Grand potential of free fermions on a three-dimensional net with coordination 4, 5 and 6 at T = 1/2

The infinite net has sites A, B, C and D in each cell (r₁,r₂,r₃). The bonds are A–B, A–B(1,0,0), A–B(0,1,0), A–C, A–C(1,0,0), A–D(0,0,−1), B–D, B–D(−1,0,0), C–D, C–D(−1,0,0) and their translates, where a bare letter means cell 0. Spinless fermions hop with the one-particle matrix h, whose elements are −1 on every bond, at zero chemical potential. With Boltzmann's constant 1, bound W = −T ln 2 − Ω, where Ω is the grand potential per site.

Bounds are rounded outwards (lower ones down, upper ones up), and the gaps between them come from the printed numbers.

Over h's eigenvalues ε, Ω = ⟨ε⟩/2 − T⟨ln 2cosh(ε/2T)⟩. So W is the mean of g(x) = (1/2) ln cosh(√x) over the spectrum of x = h². As a sum of T ln(1 + x/ν²) over Matsubara frequencies ν, g has derivatives of alternating sign. The absolute entries of h map the site weights (6, 6, 4, 5) to (31, 28, 22, 26), at most 11/2 times as much, so x ≤ 121/4.

Summing the squares in a row of hᵏ gives the diagonal of h²ᵏ.
At A, h²: 6×1² = 6; h⁴: 6² + 4² + 4×2² + 10×1² = 78; h⁶: 2×15² + 2×14² + 2×10² + 11×4² + 8×2² + 14×1² = 1264; h⁸: 78² + 62² + 2×45² + 2×39² + 4×22² + 4×21² + 2×20² + 4×8² + 18×6² + 3×4² + 4×3² + 17×2² + 14×1² = 22590.
At B, h²: 5×1² = 5; h⁴: 5² + 4² + 4×2² + 11×1² = 68; h⁶: 2×15² + 2×14² + 10² + 7×4² + 8×2² + 20×1² = 1106; h⁸: 68² + 58² + 2×41² + 2×37² + 8×21² + 2×20² + 14² + 4×8² + 20×6² + 4² + 4×3² + 13×2² + 14×1² = 19706.
At C, h²: 4×1² = 4; h⁴: 2×4² + 4×2² + 6×1² = 54; h⁶: 2×14² + 2×13² + 5×4² + 8×2² + 14×1² = 856; h⁸: 58² + 54² + 2×37² + 2×35² + 6×20² + 4×8² + 16×6² + 2×4² + 19×2² + 10×1² = 14818.
At D, h²: 5×1² = 5; h⁴: 5² + 4² + 4×2² + 7×1² = 64; h⁶: 2×14² + 2×13² + 10² + 9×4² + 8×2² + 12×1² = 1018; h⁸: 64² + 62² + 4×39² + 4×21² + 2×20² + 14² + 4×8² + 4×7² + 14×6² + 2×4² + 19×2² + 14×1² = 17862.

For k = 0, 1, …, the moments mₖ = ⟨xᵏ⟩ begin 1, 5, 66, 1061, 18744, 352390, 6937095, 141536358. The means of (121/4 − x)xᵏ begin 101/4, 341/4, 1871/2, 53405/4, 214616, 7445405/2.

A Gauss, Radau or Lobatto rule replaces the spectrum by a few weighted nodes with the same moments up to order K, fixing none, one or both ends of x's range as nodes. The others are the roots of a polynomial that is orthogonal under the weight which vanishes at those ends. The rule integrates a Hermite interpolant of g, whose remainder has one sign, so rules with a node at 0 give lower bounds and the others upper bounds.
K = 1: Lobatto gives (101/121) g(0) + (20/121) g(121/4), so W ≥ 0.397.
   Gauss gives g(5), so W ≤ 0.778.
K = 2: Radau gives (41/66) g(0) + (25/66) g(66/5), so W ≥ 0.556.
   Radau gives 0.93958 g(341/101) + 0.06042 g(121/4) ≈ 0.5493 + 0.1452, so W ≤ 0.695.
K = 3: Lobatto gives 0.5779 g(0) + 0.40301 g(3742/341) + 0.01909 g(121/4) ≈ 0 + 0.52811 + 0.04588, so W ≥ 0.573.
   Gauss, from the roots of 41x² − 731x + 949, gives 0.7608 g(1.410) + 0.2392 g(16.42) ≈ 0.222 + 0.402, so W ≤ 0.624.
K = 4: Radau, from the roots of 949x² − 23694x + 111383, gives 0.4987 g(0) + 0.3521 g(6.281) + 0.1492 g(18.69) ≈ 0 + 0.320 + 0.271, so W ≥ 0.591.
   Radau, from the roots of 261661x² − 4117883x + 4208541, gives 0.72048 g(1.099) + 0.27206 g(14.64) + 0.0074636 g(121/4) ≈ 0.170 + 0.426 + 0.018, so W ≤ 0.614.
K = 5: Lobatto, from the roots of x² − 22.0729x + 85.6065, gives 0.4693 g(0) + 0.3401 g(5.020) + 0.187425 g(17.0528) + 0.003199 g(121/4) ≈ 0 + 0.2650 + 0.3221 + 0.0077, so W ≥ 0.594.
   Gauss, from the roots of 55547x³ − 1753015x² + 13047752x − 8475137, gives 0.65159 g(0.71706) + 0.258169 g(10.4182) + 0.090243 g(20.424) ≈ 0.10504 + 0.32738 + 0.17265, so W ≤ 0.606.

Gaps are relative to the last row's midpoint, W ≈ 0.600, and some odd K are skipped.
K | W ≥ | W ≤ | gap/W
6 | 0.5984 | 0.6034 | 0.83%
7 | 0.5992 | 0.6016 | 0.40%
8 | 0.6000 | 0.6012 | 0.20%
10 | 0.60035 | 0.60064 | 0.048%
12 | 0.600445 | 0.600517 | 0.012%
14 | 0.600469 | 0.600488 | 0.0032%
These rules and 14 exact moments took 0.5 s. The high-temperature series begins 5/4 − 11/4 + 1061/90 − 13277/210 ≈ −52.93, with growing terms. At K = 8, knowing only x ≤ 121/2 gives W ≤ 0.6014, and having no ceiling W ≤ 0.6016, which multiply the gap by 1.2 and 1.3.

The derivatives of ½√x tanh(√x/2T) and of √x alternate too. At K = 14, the first gives the energy −0.79031 ≤ ⟨H − μN⟩ ≤ −0.79013 per site, hence for the entropy s = (⟨H − μN⟩ − Ω)/T, 0.31346 ≤ s ≤ 0.31387. The second gives −0.862 ≤ Ω ≤ −0.833 at T = 0.